Stability against breakup of charges (+2, −3, +2, −1) of masses (10, 10, 1.5, 1)

Four point charges move in continuous three-dimensional space, with H = Σ pᵢ²/2mᵢ + Σᵢ<ⱼ qᵢqⱼ/rᵢⱼ and ħ = 1. Particles 1 to 4 have charges +2, −3, +2, −1 and masses 10, 10, 1.5, 1. E is the bottom of the spectrum, at zero total momentum. Labels such as 12 name groups of particles. Is there a bound state, and by how much?

All bounds are rounded outwards (lower ones down, upper ones up). Percentages come from the printed numbers and, except the first trial function's, are rounded down.

By the HVZ theorem the continuum starts at the lowest breakup into two fragments. A trial energy proves binding only against lower bounds on those. A fragment with no attraction counts as 0, and a pair with attraction −g/r and ν = 1/mᵢ + 1/mⱼ has −g²/(2ν). Triples are bounded below by a verified local energy (Barta) or by their pairs. Upper bounds come from Gaussians or from their own breakups. Rounded outwards:
12: g = 6, ν = 0.2, energy −90
14: g = 2, ν = 1.1, energy [−1.819, −1.818]
23: g = 6, ν = 23/30, energy [−23.479, −23.478]
34: g = 2, ν = 5/3, energy −1.2
123: [−93.104, −92.926], at least 3.2% below its pair 12
124: [−90.114, −90.000], not shown to be below its pair 12
134: [−1.822, −1.818], not shown to be below its pair 14
234: [−23.521, −23.478], not shown to be below its pair 23

The breakups are:
fragments | their charges | energy
123 + 4 | +1, −1 | [−93.104, −92.926]
12 + 34 | −1, +1 | −91.2
124 + 3 | −2, +2 | [−90.114, −90.000]
14 + 23 | +1, −1 | [−25.298, −25.296]
234 + 1 | −2, +2 | [−23.521, −23.478]
134 + 2 | +3, −3 | [−1.822, −1.818]
13 + 24 | +4, −4 | 0
The lowest is 123 + 4. If the lowest breakup has oppositely charged fragments, their 1/r tail binds them. Here every breakup is of that type. So the system is bound whatever a trial function gives.

A first trial function is exp(−Σ aᵢⱼrᵢⱼ²), with a₁₂ = 250, a₁₄ = 0.12, a₂₃ = 2.0, a₃₄ = 0.076 and the rest zero. Its kinetic energy is (3/2)Σaν ≈ (3/2)(250 × 0.2 + 0.12 × 1.1 + 2.0 × 23/30 + 0.076 × 5/3) ≈ 77.7. Each ⟨1/r⟩ is √(8/(πΩ)), where Ω is the pair's resistance in a network of conductances aᵢⱼ: Ω₁₂ = 0.003999, Ω₁₃ = 0.4925, Ω₁₄ = 5.176, Ω₂₃ = 0.4886, Ω₂₄ = 5.177, Ω₃₄ = 5.287. The potential energy is −6 × 25.23 + 4 × 2.274 − 2 × 0.7014 − 6 × 2.283 + 3 × 0.7013 − 2 × 0.6940 ≈ −156.7. The total, about −79.0, is 15% short of −93.104.

Sums of such Gaussians, with every aᵢⱼ locally optimized as a random search adds terms, under a growing cap on their widths, give in ball arithmetic the upper bounds U. Margins are relative, and rounded down.
Gaussians | U | margin below −93.104 | below −92.926 (no proof) | seconds
1 | −79.1 | −15.1% | −14.9% | 0.03
3 | −92.1 | −1.08% | −0.889% | 0.1
8 | −93.0 | −0.112% | 0.0796% | 0.4
20 | −93.308 | 0.219% | 0.411% | 1.1
60 | −93.367 | 0.282% | 0.474% | 2.6
200 | −93.373 | 0.288% | 0.481% | 12

U first passes −93.104 with 20 Gaussians. The system is bound, by at least 0.269. A separate splitting of H into triples gives E ≥ −93.79, so the binding energy is at most 0.864.

In the last trial state (⟨1/r⟩ is rounded so as to raise the energy, and ⟨r⟩ is uncertified):
pairs | qᵢqⱼ | ⟨1/r⟩ | ⟨r⟩ | ⟨r⟩ of the pair alone
12 | −6 | 29.936 | 0.0502 | 0.0500
13 | +4 | 2.8966 | 0.517 | –
14 | −2 | 0.80545 | 1.74 | 0.825
23 | −6 | 2.9670 | 0.516 | 0.192
24 | +3 | 0.80506 | 1.74 | –
34 | −2 | 0.85728 | 1.74 | 1.25